Rydberg blockade on a 9-site patch of the kagome lattice, at detuning Δ = −1

9 atoms sit on a triangular grid of spacing 1 (dots are empty):
   1   .   2
 3   4   5   6
   .   7   .
 .   8   9   .
A radius of 1.9 blockades 18 pairs: 1–3, 1–4, 1–5, 2–4, 2–5, 2–6, 3–4, 3–7, 4–5, 4–7, 4–8, 5–6, 5–7, 5–9, 6–7, 7–8, 7–9, 8–9. No such pair may be doubly excited. In units of half the Rabi frequency, H = −Σ σˣᵢ − Δk on the allowed configurations, where k counts excited atoms and Δ = −1. Bound the lowest energy E₀.

Bounds, including those on Hψ/ψ, ⟨k⟩ and the cliques' levels, are rounded outwards (lower ones down, upper ones up). Widths come from the printed bounds.

Keeping the blockade only inside the cliques {1,3,4}, {2,5,6}, {7,8,9} enlarges the space, which can only lower the energy. Each clique is then a superatom whose drive grows as √size, with lowest level −(−1 + √(1 + 4×3))/2 > −1.303, so E₀ ≥ −3×1.303 = −3.909.

Off-diagonal elements are ≤ 0, so E₀ ≥ min Hψ/ψ for any ψ > 0 (Barta). The N(k) configurations with k excitations leave at most F(k) atoms free to be excited. Take ψ = 0.44ᵏ. Then Hψ/ψ (last column) is lowest for an excited set that leaves the most free:
k | N | such a set | its free atoms | F | −k/0.44 + k − 0.44F ≥
0 | 1 | {} | {1…9} | 9 | −3.96
1 | 9 | {1} | {2,6,7,8,9} | 5 | −3.48
2 | 18 | {1,2} | {7,8,9} | 3 | −3.87
3 | 11 | {1,2,7} | {} | 0 | −3.82
So this ψ gives E₀ ≥ −3.96. From above, ψ = 0.4ᵏ weights the rows by N×0.16ᵏ ≈ 1, 1.44, 0.461, 0.0451. The unrounded weights give ⟨k⟩ ≥ 0.8475, so E₀ ≤ −(−1 + 2/0.4)⟨k⟩ ≤ −3.39.

Now let ψ be any function of k. Barta gives E₀ ≥ −3.72 if every ratio r(k) = ψ(k+1)/ψ(k) has F(k)r(k) ≤ 3.72 + k − k/r(k−1). Rounding each down:
  r(0) = 3.72/9 → 0.413
  r(1) = (3.72 + 1 − 1/0.413)/5 → 0.459
  r(2) = (3.72 + 2 − 2/0.459)/3 → 0.454
and finally 3.72 + 3 − 3/0.454 ≈ 0.11 ≥ 0. This is a tridiagonal eigenproblem with squared off-diagonals (k+1)F(k) = 9, 10, 9. Rayleigh's upper bound replaces F(k) by its mean (k+1)N(k+1)/N(k), giving 9, 2²×18/9 ≈ 8.00, 3²×11/18 ≈ 5.50.

Barta's and Rayleigh's bounds, each optimized separately, with parameters counted after symmetry and widths relative to the 3.4599 that driving provably gains:
  ψ(k), from the two tridiagonal eigenvalues (3 parameters): [−3.7122, −3.4040], 8.9%
  a factor per excited atom (2 parameters): [−3.9084, −3.4537], 13%
  × a function of k (4 parameters): [−3.5515, −3.4570], 2.7%
  × a factor per free atom (6 parameters): [−3.4684, −3.4598], 0.25%
  × pair factors at distance 2 in the blockade graph (8 parameters): [−3.4613, −3.4599], 0.040%
  eigenvector (all 39 configurations): [−3.4600, −3.4599]

Eigenvectors also give E₀ ≥ −3.2418 at Δ = −1.25 and −3.7017 at −0.75. By concavity in Δ, the ground state's ⟨k⟩ lies between 4(3.4599 − 3.2418) = 0.8724 and 4(3.7017 − 3.4599) = 0.9672.